Choosing N-representability conditions beyond P, Q and G: 6 electrons in 6 orbitals of the molecule C=C=C1CC1 with its C1–C2 bond stretched to 2.65 Å

The molecule C₅H₆ (SMILES C=C=C1CC1, with its heavy atoms numbered from the left), with its C1–C2 bond stretched from 1.30 to 2.65 Å. Its heavy atoms lie in the yz plane. Bond lengths in Å: C1–H6, C1–H7 1.08. We keep 6 electrons in 6 localized RHF/6-31G orbitals, and freeze the other 30. Filled in the mean field: 1 = σ(C1–H6), 2 = σ(C1–H7), 3 = py(C1). Empty: 4 = pz(C1), 5 = σ*(C1–H6), 6 = σ*(C1–H7).

H = Σ h_pq E_pq + ½ Σ (pq|rs)(E_pq E_rs − δ_qr E_ps), where E_pq = a_p†a_q + b_p†b_q, and a and b annihilate up and down electrons. Our bounds are for this finite model, defined by these rounded integrals, with h_pq = h_qp, (pq|rs) = (qp|rs) = (rs|pq) and all others zero. Repulsion integrals under 15 were replaced by their mean field. All energies are in millihartree.
h11 = −3032, h22 = −3032, h33 = −2588, h44 = −2649, h55 = −2097, h66 = −2097, h12 = −160, h14 = 81, h15 = −349, h16 = −5, h24 = 81, h25 = −5, h26 = −349, h45 = −43, h46 = −43, h56 = −47
(11|11) = 680, (11|22) = 389, (11|33) = 474, (11|44) = 488, (11|55) = 637, (11|66) = 387, (22|22) = 680, (22|33) = 474, (22|44) = 488, (22|55) = 387, (22|66) = 637, (33|33) = 533, (33|44) = 510, (33|55) = 450, (33|66) = 450, (44|44) = 625, (44|55) = 469, (44|66) = 469, (55|55) = 648, (55|66) = 383, (66|66) = 648
(13|13) = 51, (14|14) = 49, (15|15) = 156, (16|16) = 17, (23|23) = 51, (24|24) = 49, (25|25) = 17, (26|26) = 156, (34|34) = 32, (35|35) = 27, (36|36) = 27, (45|45) = 31, (46|46) = 31, (56|56) = 15
(11|14) = −24, (11|15) = 16, (11|16) = −26, (11|24) = −29, (11|25) = 32, (11|26) = 82, (11|46) = −44, (22|14) = −29, (22|15) = 82, (22|16) = 32, (22|24) = −24, (22|25) = −26, (22|26) = 16, (22|45) = −44, (33|12) = 23, (33|15) = 100, (33|26) = 100, (33|56) = −17, (44|12) = 22, (44|14) = 21, (44|15) = 119, (44|24) = 21, (44|26) = 119, (44|56) = −33, (55|14) = −19, (55|15) = −22, (55|16) = −23, (55|24) = −20, (55|25) = 30, (55|26) = 84, (55|46) = −35, (66|14) = −20, (66|15) = 84, (66|16) = 30, (66|24) = −19, (66|25) = −23, (66|26) = −22, (66|45) = −35
(12|15) = 16, (12|26) = 16, (13|23) = 31, (13|35) = 32, (13|36) = 19, (14|15) = 16, (14|16) = −18, (14|24) = 28, (14|45) = 31, (14|56) = −16, (15|26) = 35, (15|56) = −20, (16|45) = −15, (23|35) = 19, (23|36) = 32, (24|25) = −18, (24|26) = 16, (24|46) = 31, (24|56) = −16, (25|46) = −15, (26|56) = −20

How cheaply can we bound the energy E of the lowest singlet to within 0.7? The variational 2-RDM (two-electron reduced density matrix) lower bound, or bootstrap, is a semidefinite program. Its unknowns are the one- and two-body moments (expectation values), and it minimizes ⟨H⟩ under conditions that the true state meets. The moments that it finds, the minimizer, need not be those of any state. They can be taken real, and averaged over spin rotations and the changes of orbitals' signs that leave H unchanged. We start with the sum rules ⟨N⟩ = 6, ⟨E_pq N⟩ = 6⟨E_pq⟩ and ⟨S²⟩ = 0, and with ⟨O†O⟩ ≥ 0 for every O that removes two electrons (the P condition), adds two (Q) or moves one (G). At each step we try further conditions, going on to larger ones, up to a limit, if none gains much. We shortlist them by their results, and from that list keep the cheapest that meets the target, or else the cheapest that gains at least three quarters as much as the best.

For orbital 1, say, α1 = a1†a1, β1 = b1†b1, α1′ = 1 − α1, n1 = E11, m1 = 2 − n1, q1 = n1 − 1, S1 is its spin, and z1 and s1 project on zero and single occupation. A configuration lists the number of electrons in each orbital. The upper bound comes from a trial state, here the lowest singlet eigenvector, at −10372.33. Its main configurations, with their weights rounded down, are 220200 64.6%, 222000 10.7%, 220110 10.5%, 220101 10.5%, 220011 0.96%, 020220 0.42%. Numbers are computed in floating point unless they are called proved. Proved bounds are rounded outwards. Unproved energies and gains can be off by 1 in their last digit, as we round them so that they add up. Working uses the printed numbers, an expectation value given without working uses the unrounded moments, and a 0 may be a small number rounded.

Step 1. P, Q and G give −10388.26, which leaves a gap of 15.93. We show a few of the moments, rounded, in units of 10⁻⁴. We mostly pick ones that differ a lot from the trial state's, or that a test below depends on.
moment | meaning | trial state | minimizer
n3 | electrons in py(C1) | 2269 | 4491
z1 | σ(C1–H6) empty | 65 | 138
z2 | σ(C1–H7) empty | 65 | 138
m1m2 | holes in σ(C1–H6) times holes in σ(C1–H7) | 20 | 400
S2·S3 | spin correlation of σ(C1–H7) and py(C1) | 0 | 25
S3·S4 | spin correlation of py(C1) and pz(C1) | 0 | −1487
E51² | a pair from σ(C1–H6) to σ*(C1–H6) | −1411 | −1928
Against the trial state, the minimizer changes the terms of H that move no electrons by −10.6. Among the others, it saves most on moving a pair from σ(C1–H6) to σ*(C1–H6) (−8.1), then a pair from σ(C1–H7) to σ*(C1–H7) (−8.1).

Erdahl's T1 condition is ⟨O†O + OO†⟩ ≥ 0 for any sum O of products of three annihilators. The three-body terms cancel. T2 is like T1, but for products of a creator followed by two annihilators. The negative eigenvalues of the whole T1 matrix, over spin orbitals, add up to −3277 in those units, with most weight on products of the orbitals 134 (8%), 234 (8%), 156 (8%) and 256 (8%). Those of T2 add up to −15241, led by 1†26 (3%), 2†15 (3%), 3†34 (3%) and 4†15 (3%).

To find the numbered tests, we scan thousands of simple inequalities at the minimizer, and pick a few that it breaks, favouring short ones with a large estimated gain. For contrast, we sometimes add one that it meets.

(1) This tests the amplitude for moving an electron from σ(C1–H6) to σ*(C1–H7) with the T2 operators u = b1†a1a6, v = b2†a1a5 and w = b3†a1a3, writing (u,v) for ⟨u†v + vu†⟩.
(u,u) = ⟨α1β1′α6 + α1′β1α6′⟩ = ⟨α1′ − α1′β1′ − α1′α6 + β1′α6⟩ = 151 − 138 − 82 + 75 = 6
(v,v) = ⟨α1β2′α5 + α1′β2α5′⟩ = ⟨α1′ − α1′β2′ − α1′α5 + β2′α5⟩ = 151 − 98 − 136 + 75 = −8, which is already impossible
(w,w) = ⟨α1α3β3′ + α1′α3′β3⟩ = ⟨α3 − α1′α3 + α1′β3 − α3β3⟩ = 2246 − 104 + 120 − 1221 = 1041
(u,v) = ⟨−a6†b2†b1a5⟩ = 3
(u,w) = ⟨−a6†b3†b1a3⟩ = 156
(v,w) = ⟨−a5†b3†b2a3⟩ = 156
For O = 4u + 4v − w, (O,O) = 16(6) + 16(−8) + 1041 + 32(3) − 8(156) − 8(156) = −1391, which is impossible. The trial state gives 827. Mixing in 1391/2218 ≈ 63% of the trial state would repair it, so alone it can close at most that much of the gap.

(2) The spin of py(C1) can couple to σ(C1–H7) only while that holds one electron, and S2·S3 is −¾ in a singlet and ¼ in a triplet. So S2·S3 ≤ ¼ s2.
⟨¼ s2 − S2·S3⟩ = ¼(27) − 25 = −18.25, which is impossible. The trial state gives 14.3. So alone it can close at most 18.25/32.55 ≈ 56% of the gap.

Braces limit O to some orbitals. Three sets in braces give the orbitals for each of O's three factors. Doublet or quartet limits O to that spin. We can ask that a few orbitals have a positive reduced density matrix, with only the electron numbers and spins that the other orbitals can complete. Its higher moments are new unknowns, shared with any other condition on those orbitals.
A condition's cost is its number of Lagrange multipliers: one for an equation or inequality, and r(r + 1)/2 for each spin block with r rows, which makes 2034 for P, Q and G. Its least eigenvalue is that of its matrix at the current minimizer, in the moments' units, with a row for each distinct product of operators. Its gain is the rise in the bound when we add it and solve again. A density matrix has a row for each allowed state. Higher moments are chosen to make the least eigenvalue as large as possible, even where kept conditions share them.
To search for good orbitals for a type of condition, we estimate the gains of many choices, solve with up to three of the most promising, and list the best. Other candidates may just take the orbitals of a numbered test. In all we solve with 11 conditions, and list 7.
condition | cost | least eigenvalue | gain
(2) alone | 1 | – | 0.09
(1) alone | 1 | – | 0.67
(1) with any coefficients | 6 | −45 | 0.68
density matrix of {2,3} | 15 | −9.0 | 0.09
quartet T2 on {1,4,5} | 45 | −36 | 0.48
T1 on {3}{1,4,6}{2,4,6} | 126 | −109 | 2.62
T2 on {1,2,4,6}†{1}{2,5} | 172 | −71 | 2.19
We keep T1 on {3}{1,4,6}{2,4,6}, and the gap falls to 13.31.

Step 2.
moment | meaning | trial state | minimizer
n3 | electrons in py(C1) | 2269 | 4095
m2n6 | holes in σ(C1–H7) times electrons in σ*(C1–H7) | 283 | 495
q4n6 | excess electrons in pz(C1) times electrons in σ*(C1–H7) | −36 | −272
S3·S4 | spin correlation of py(C1) and pz(C1) | 0 | −1332
E62² | a pair from σ(C1–H7) to σ*(C1–H7) | −1411 | −1831

The negative eigenvalues of T1 add up to −1997, led by 246 (10%), 135 (8%), 126 (6%) and 156 (6%). Those of T2 add up to −10077, led by 3†26 (3%), 4†15 (3%), 2†15 (3%) and 1†26 (3%).

(3) X = α4 + α6 − α2′ takes integer values, so X(X − 1) ≥ 0.
⟨½X(X − 1)⟩ = ⟨α2′ − α2′α4 − α2′α6 + α4α6⟩ = 150 − 85 − 127 + 46 = −16, which is impossible. The trial state gives 6.1. So alone it can close at most 16/22.1 ≈ 72% of the gap.

(4) The spin of σ(C1–H6) can't pair fully with py(C1) and pz(C1) at once. They have spin j ≤ 1, and its product with a spin ½ is at least −(j + 1)/2. So S1·(S3 + S4) ≥ −s1.
⟨s1 + S1·S3 + S1·S4⟩ = 57 + (−24) + (−20) = 13, so it holds. The trial state gives 43.

The Brillouin conditions are ⟨[H, E_pq]⟩ = 0, which holds in any eigenstate.
We solve with 34 conditions, and list 12. From a long list like this one we also drop some at random, but never the best of all.
condition | cost | least eigenvalue | gain
(4) alone | 1 | – | 0.00
(3) alone | 1 | – | 0.21
density matrix of {1,2} | 15 | −1.9 | 0.01
Brillouin conditions | 15 | – | 0.05
(3) for every choice of orbitals | 20 | – | 0.21
density matrix of {1,5,6} | 105 | −3.3 | 0.72
T2 on {1,2,4,6}†{1}{2,5} | 172 | −41 | 0.62
T2 on {2,4,6}†{1,4,5}{1,4,5} | 423 | −45 | 1.70
T1 on {1,2,4}{1,4,5,6}{2,4,5,6} | 796 | −69 | 5.62
density matrix of {1,2,5,6} | 860 | −2.6 | 6.93
T1 on {1,2,4,5,6} | 875 | −79 | 5.85
T2 on {1,2,4,5,6}†{1,2}{5,6} | 1030 | −43 | 2.97
We keep T1 on {1,2,4}{1,4,5,6}{2,4,5,6}, and the gap falls to 7.69.

Step 3.
moment | meaning | trial state | minimizer
n3 | electrons in py(C1) | 2269 | 3450
m1n3 | holes in σ(C1–H6) times electrons in py(C1) | 93 | 402
S3·S4 | spin correlation of py(C1) and pz(C1) | 0 | −873
E51² | a pair from σ(C1–H6) to σ*(C1–H6) | −1411 | −1599
E34E53 | electrons from pz(C1) to py(C1) and from py(C1) to σ*(C1–H6) | −11 | 278

The negative eigenvalues of T2 add up to −3729, led by 6†15 (3%), 5†26 (3%), 5†45 (3%) and 4†15 (3%).

(5) This tests the amplitude for moving an electron from pz(C1) to σ*(C1–H6) with the T1 operators u = a1a3b5, v = a1b3a5, w = a1a3b4 and x = a1a2b3.
(u,u) = ⟨α1α3β5 + α1′α3′β5′⟩ = ⟨α1′ − α1′α3 − α1′β5 + α3β5⟩ = 24
(v,v) = ⟨α1β3α5 + α1′β3′α5′⟩ = ⟨α1′ − α1′β3 − α1′α5 + β3α5⟩ = 18
(w,w) = ⟨α1α3β4 + α1′α3′β4′⟩ = ⟨α1′ − α1′α3 − α1′β4 + α3β4⟩ = 626
(x,x) = ⟨α1α2β3 + α1′α2′β3′⟩ = ⟨β3 + α1′α2′ − α1′β3 − α2′β3⟩ = 1571
(u,v) = ⟨−a3†b5†b3a5⟩ = −13
(u,w) = ⟨−b5†b4α1′ + b5†b4α3⟩ = 144
(u,x) = ⟨a3†b5†b3a2⟩ = −91
(v,w) = ⟨−a5†b3†b4a3⟩ = −136
(v,x) = ⟨a5†a2α1′ − a5†a2β3⟩ = 77
(w,x) = ⟨a3†b4†b3a2⟩ = 48
For O = 9u − 9v − 4w + x, (O,O) = 81(24) + 81(18) + 16(626) + 1571 − 162(−13) − 72(144) + 18(−91) + 72(−136) − 18(77) − 8(48) = −6473, which is impossible. The trial state gives 2244. So alone it can close at most 6473/8717 ≈ 74% of the gap.

Three-positivity is ⟨O†O⟩ ≥ 0 for every O with terms of degree one and three, with the three-body moments as new unknowns.
We solve with 14 conditions, and list 7.
condition | cost | least eigenvalue | gain
(5) alone | 1 | – | 0.16
Brillouin conditions | 15 | – | 0.04
quartet T2 on {1,2,5,6} | 300 | −21 | 0.64
T2 on {5,6}†{4,5}{1,5,6} | 308 | −17 | 0.22
density matrices of {1,5,6}, {3,5,6} and {4,5,6} | 315 | −2.6 | 0.42
density matrix of {1,2,5,6} | 860 | −1.4 | 3.58
three-positivity on {1,5,6} | 1094 | −8.2 | 0.18
We keep the density matrix of {1,2,5,6}, and the gap falls to 4.11.

Step 4.
moment | meaning | trial state | minimizer
n3 | electrons in py(C1) | 2269 | 3302
s4 | pz(C1) singly occupied | 2180 | 3209
S3·S4 | spin correlation of py(C1) and pz(C1) | 0 | −876
E51² | a pair from σ(C1–H6) to σ*(C1–H6) | −1411 | −1512
E62² | a pair from σ(C1–H7) to σ*(C1–H7) | −1411 | −1513
Against the trial state, the minimizer changes the terms of H that move no electrons by −7.4. Among the others, it saves most on moving a pair from σ(C1–H7) to σ*(C1–H7) (−1.6), then a pair from σ(C1–H6) to σ*(C1–H6) (−1.6), then an electron from σ(C1–H6) to σ*(C1–H7) (−0.8).

The negative eigenvalues of T1 add up to −329, led by 344 (9%), 135 (8%), 334 (8%) and 345 (7%). Those of T2 add up to −1954, led by 4†15 (4%), 4†26 (4%), 3†34 (3%) and 3†26 (3%).

We solve with 19 conditions, and list 9.
condition | cost | least eigenvalue | gain
T1 on {3,4,5,6} | 220 | −20 | 0.12
quartet T2 on {1,2,5,6} | 300 | 4.3 | 0.00
quartet T2 on {2,4,5,6} | 300 | −8.6 | 0.13
T1 on {3}{1,2,4,6}{1,2,4,5,6} | 355 | −31 | 0.87
T2 on {4,5,6}†{1,2,4}{1,4,5} | 1074 | −11 | 0.05
three-positivity on {1,4,5} | 1094 | −4.5 | 0.07
density matrices of {1,2,4,5} and {1,4,5,6} | 1720 | −0.65 | 2.04
T2 on {1,2,3,4,5,6}†{1,4}{3,4,5} | 2676 | −16 | 0.11
all of T1 | 2695 | −44 | 1.93
The last addition has cut the gain of quartet T2 on {1,2,5,6} from 0.64 to 0.00. We keep the density matrices of {1,2,4,5} and {1,4,5,6}, and the gap falls to 2.07.

Step 5.
moment | meaning | trial state | minimizer
n3 | electrons in py(C1) | 2269 | 2754
s4 | pz(C1) singly occupied | 2180 | 2569
S3·S4 | spin correlation of py(C1) and pz(C1) | 0 | −346
E51² | a pair from σ(C1–H6) to σ*(C1–H6) | −1411 | −1461
E62² | a pair from σ(C1–H7) to σ*(C1–H7) | −1411 | −1474

The negative eigenvalues of T1 add up to −164, led by 334 (9%), 234 (9%), 344 (8%) and 346 (7%). Those of T2 add up to −863, led by 4†26 (6%), 3†26 (5%), 2†34 (5%) and 2†26 (3%).

A triangle inequality says that the probabilities of an occupation pattern on three spin orbitals and of its opposite have a nonnegative sum.
We solve with 6 conditions, and list 4.
condition | cost | least eigenvalue | gain
Brillouin conditions | 15 | – | 0.04
all triangle inequalities | 440 | 6.1 | 0.00
quartet T2 on {1,2,4,5,6} | 1275 | −18 | 0.84
all of T1 | 2695 | −24 | 0.93
We keep quartet T2 on {1,2,4,5,6}, and the gap falls to 1.23.

Step 6.
moment | meaning | trial state | minimizer
n3 | electrons in py(C1) | 2269 | 2654
q4 | excess electrons in pz(C1) | 5376 | 5045
S3·S4 | spin correlation of py(C1) and pz(C1) | 0 | −194
E51² | a pair from σ(C1–H6) to σ*(C1–H6) | −1411 | −1450
E62² | a pair from σ(C1–H7) to σ*(C1–H7) | −1411 | −1463

The negative eigenvalues of T1 add up to −110, led by 334 (19%), 125 (9%), 233 (8%) and 226 (8%). Those of T2 add up to −432, led by 3†26 (9%), 3†15 (6%), 2†34 (5%) and 6†33 (4%).

T2′ extends T2 by letting each of its two squares add its own single annihilators, on any of the same orbitals, to O.
We solve with 17 conditions, and list 11.
condition | cost | least eigenvalue | gain
Brillouin conditions | 15 | – | 0.00
all triangle inequalities | 440 | 6.5 | 0.00
T1 on {1,3}{2,4,5}{3,4,5,6} | 823 | −2.9 | 0.03
T1 on {2,3,4,5,6} | 875 | −7.8 | 0.06
quartet T2 on {1,2,3,4,6} | 1275 | −6.9 | 0.01
all of T1 | 2695 | −26 | 0.44
quartet T2 on {1,2,3,4,5}†{1,3,4,5,6}{2,3,4,5,6} | 2850 | −17 | 0.16
quartet T2 | 4095 | −20 | 0.21
T2′ on {1,2,3,4,6}†{3,4,6}{1,2,3,4} | 7140 | −6.9 | 0.01
all of T2 | 27531 | −30 | 1.14
all of T2′ | 30201 | −60 | 1.14
We keep all of T2, and the gap falls to 0.09.

These six additions cost 32308, and meet the target. Leaving out each addition in turn would lose 0.00, 0.00, 0.05, 0.05, 0.00 and 1.14. So the density matrices of {1,2,4,5} and {1,4,5,6}, the costliest that the target can spare, could now be dropped, which would save 1720 and leave a gap of 0.14. For comparison, P, Q and G would leave 4.28 with all of T1 at a cost of 2695, or 0.16 with all of T2′ at a cost of 30201.

For the conditions that we kept, the Lagrange multipliers write H as a constant plus terms with nonnegative expectation values (a sum-of-squares certificate, too long to print). Rounding them and the trial state, checking in exact arithmetic and rounding the result outwards proves −10372.43 ≤ E ≤ −10372.33.
Evaluating the certificate in the trial state shows where the remaining gap is, rounded so as to add up: 0.01 in Q, 0.01 in G and 0.07 in all of T2. The other conditions have under 0.01 each.